Bounds on LiHe₂H⁶⁺ (line with spacings R, 2R and R, R = 1.25 bohr) carried over from other molecules

Two electrons move in the continuum around fixed nuclei: Li, He(1), H and He(2) lie on a line in that order, with spacings R, 2R and R, where R = 1.25. In atomic units Ĥ = h₁ + h₂ + 1/r₁₂, with h = −∇²/2 − 3/r_Li − 2/r_He(1) − 1/r_H − 2/r_He(2). Energies omit the nuclear repulsion, 2/1.25 + 6/1.25 + 2/2.5 + 3/3.75 + 4/3.75 + 6/5 ≈ 10.267. The point group is C∞v, of whose rotations about the z axis only multiples of 45° are used to sort the states. How well do certified results for other charges and sizes bound the energy E of its lowest singlet and triplet, with no new integral?

Bounds are rounded outwards (lower ones down, upper ones up), with L/κ and its weighted sum rounded down and the cost of missing charge up. Percentages come from the printed numbers.

Let another molecule have the certified lower bound L, and fit on some of these centres when enlarged κ times. Scaling gives κT − ΣZ/r + 1/r₁₂ ≥ L/κ with its charges Z, where T is the kinetic energy. From a library of solved molecules of comparable charge and size, a linear program picks some, with weights w that use no more repulsion than Ĥ has (Σw ≤ 1), and leave a share t = 1 − Σwκ ≥ 0 of T. If charges totalling z are missing once w is rounded down, they and tT are bounded like a hydrogenic atom, which costs z²/t for singlets and 5z²/(8t) for triplets. Then E is at least Σ wL/κ less that cost. Each row names a molecule, its charges and the centres that it is put on, and κ is the first two centres' distance here over that in the molecule (rounded up if irrational). The linear program is run with molecules of up to two, three and then four centres, and a run is left out if it closes under a tenth of the remaining gap to the direct upper bound below.

singlets of diatomics | L | κ | Z at Li | Z at He(1) | Z at H | Z at He(2) | L/κ | w
LiHe³⁺ (3, 2) on Li, He(1) | −8.896 | 1.25/2.5 = 0.5 | 3 | 2 | 0 | 0 | −17.792 | 0.267
LiHe³⁺ (3, 2) on He(2), H | −8.896 | 1.25/2.5 = 0.5 | 0 | 0 | 2 | 3 | −17.792 | 0.215
B₂⁸⁺ (5, 5) on Li, He(1) | −32.327 | 1.25/1.25 = 1 | 5 | 5 | 0 | 0 | −32.327 | 0.241
B₂⁸⁺ (5, 5) on Li, He(2) | −29.508 | 5/2 = 2.5 | 5 | 0 | 0 | 5 | −11.804 | 0.137
NC¹¹⁺ (7, 6) on Li, He(1) | −56.939 | 1.25/1 = 1.25 | 7 | 6 | 0 | 0 | −45.552 | 0.043
NC¹¹⁺ (7, 6) on He(2), H | −56.939 | 1.25/1 = 1.25 | 0 | 0 | 6 | 7 | −45.552 | 0.094
weighted sum |  | 0.99575 | 2.992 | 1.997 | 0.994 | 1.988 | −24.2244 | 0.997

With z = 0.008 + 0.003 + 0.006 + 0.012 and t = 0.00425, E ≥ −24.2244 − 0.1979 = −24.4223.

singlets of up to four centres | L | κ | Z at Li | Z at He(1) | Z at H | Z at He(2) | L/κ | w
LiHeH₂⁵⁺ (3, 1, 1, 2) on Li, He(1), H, He(2) | −10.274 | 1.25/1.25 = 1 | 3 | 1 | 1 | 2 | −10.274 | 0.4
Li₂H₂⁶⁺ (3, 1, 1, 3) on Li, He(1), H, He(2) | −12.173 | 1.25/1.25 = 1 | 3 | 1 | 1 | 3 | −12.173 | 0.1
Li₃H⁸⁺ (3, 3, 1, 3) on Li, He(1), H, He(2) | −17.509 | 1.25/1 = 1.25 | 3 | 3 | 1 | 3 | −14.008 | 0.1
Li₃He⁹⁺ (3, 3, 2, 3) on Li, He(1), H, He(2) | −18.365 | 1.25/1 = 1.25 | 3 | 3 | 2 | 3 | −14.692 | 0.2
Li₂⁴⁺ (3, 3) on Li, He(1) | −11.539 | 1.25/2 = 0.625 | 3 | 3 | 0 | 0 | −18.463 | 0.2
weighted sum |  | 1 | 3 | 2 | 1 | 2 | −13.3587 | 1

No charge is missing, so E ≥ −13.3587. From above, the library's best singlet trial function for this shape, that of LiHeH₂⁵⁺ (3, 2, 1, 1) on Li, He(1), H, He(2), with κ = 1, has T ≤ 6.840, 1/r₁₂ ≤ 1.386 and Σ1/r ≥ 4.887 at Li, 2.152 at He(1), 0.578 at H and 0.423 at He(2), so E ≤ 6.840 + (1.386 − 3·4.887 − 2·2.152 − 0.578 − 2·0.423) ≤ −12.163.

triplets of diatomics | L | κ | Z at Li | Z at He(1) | Z at H | Z at He(2) | L/κ | w
BLi⁶⁺ (5, 3) on Li, He(1) | −21.731 | 1.25/1.5 = 5/6 | 5 | 3 | 0 | 0 | −26.078 | 0.508
BLi⁶⁺ (5, 3) on He(2), H | −21.731 | 1.25/1.5 = 5/6 | 0 | 0 | 3 | 5 | −26.078 | 0.241
BLi⁶⁺ (5, 3) on Li, H | −19.815 | 3.75/2.5 = 1.5 | 5 | 0 | 3 | 0 | −13.210 | 0.091
BLi⁶⁺ (5, 3) on He(2), He(1) | −19.815 | 3.75/2.5 = 1.5 | 0 | 3 | 0 | 5 | −13.210 | 0.158
weighted sum |  | 2993/3000 | 2.995 | 1.998 | 0.996 | 1.995 | −22.8218 | 0.998

With z = 0.005 + 0.002 + 0.004 + 0.005 and t = 7/3000, E ≥ −22.8218 − 0.0686 = −22.8904.

triplets of up to three centres | L | κ | Z at Li | Z at He(1) | Z at H | Z at He(2) | L/κ | w
BHeH⁶⁺ (5, 1, 2) on Li, He(1), H | −18.690 | 1.25/1 = 1.25 | 5 | 1 | 2 | 0 | −14.952 | 0.15
BHeH⁶⁺ (5, 1, 2) on He(2), H, He(1) | −18.690 | 1.25/1 = 1.25 | 0 | 2 | 1 | 5 | −14.952 | 0.25
BLi⁶⁺ (5, 3) on Li, He(1) | −21.731 | 1.25/1.5 = 5/6 | 5 | 3 | 0 | 0 | −26.078 | 0.45
BLi⁶⁺ (5, 3) on He(2), H | −21.731 | 1.25/1.5 = 5/6 | 0 | 0 | 3 | 5 | −26.078 | 0.15
weighted sum |  | 1 | 3 | 2 | 1 | 2 | −21.6276 | 1

No charge is missing, so E ≥ −21.6276.

triplets of up to four centres | L | κ | Z at Li | Z at He(1) | Z at H | Z at He(2) | L/κ | w
LiH₃⁴⁺ (3, 1, 1, 1) on Li, He(1), H, He(2) | −7.652 | 1.25/1.5 = 5/6 | 3 | 1 | 1 | 1 | −9.183 | 1/6
Li₃H⁸⁺ (3, 3, 1, 3) on Li, He(1), H, He(2) | −16.507 | 1.25/1 = 1.25 | 3 | 3 | 1 | 3 | −13.206 | 4/9
Li₃He⁹⁺ (3, 3, 2, 3) on Li, He(1), H, He(2) | −18.131 | 1.25/1 = 1.25 | 3 | 3 | 2 | 3 | −14.505 | 1/9
BH₃⁶⁺ (5, 1, 1, 1) on Li, He(1), H, He(2) | −17.767 | 1.25/1.25 = 1 | 5 | 1 | 1 | 1 | −17.767 | 1/6
weighted sum |  | 1 | 3 | 2 | 1 | 2 | −11.9727 | 8/9

No charge is missing, so E ≥ −11.9727. From above, the library's best triplet trial function for this shape, that of LiHeH₂⁵⁺ (3, 2, 1, 1) on Li, He(1), H, He(2), with κ = 1, has T ≤ 7.385, 1/r₁₂ ≤ 0.748 and Σ1/r ≥ 3.866 at Li, 2.976 at He(1), 0.670 at H and 0.468 at He(2), so E ≤ 7.385 + (0.748 − 3·3.866 − 2·2.976 − 0.670 − 2·0.468) ≤ −11.023.

Solving this system directly shows the losses. In brackets is each bound's distance from the direct upper bound, relative to the ionization energy (the ion's ground energy, from a separate trial function, less this level's upper bound: −6.867 + 12.170 = 5.303 for ¹Σ⁺, −6.867 + 11.028 = 4.161 for ³Σ⁺):

spin | direct enclosure | direct, without electron repulsion | carried lower bounds | carried upper bound
singlet | [−12.1703544, −12.1703196] | −13.742 (30%) | −24.4223 (231%), −13.3587 (22%) | −12.163 (0.14%)
triplet | [−11.029046, −11.028679] | −11.799 (19%) | −22.8904 (285%), −21.6276 (255%), −11.9727 (23%) | −11.023 (0.14%)

The carried bounds alone put the triplet at least 0.1903 above the singlet.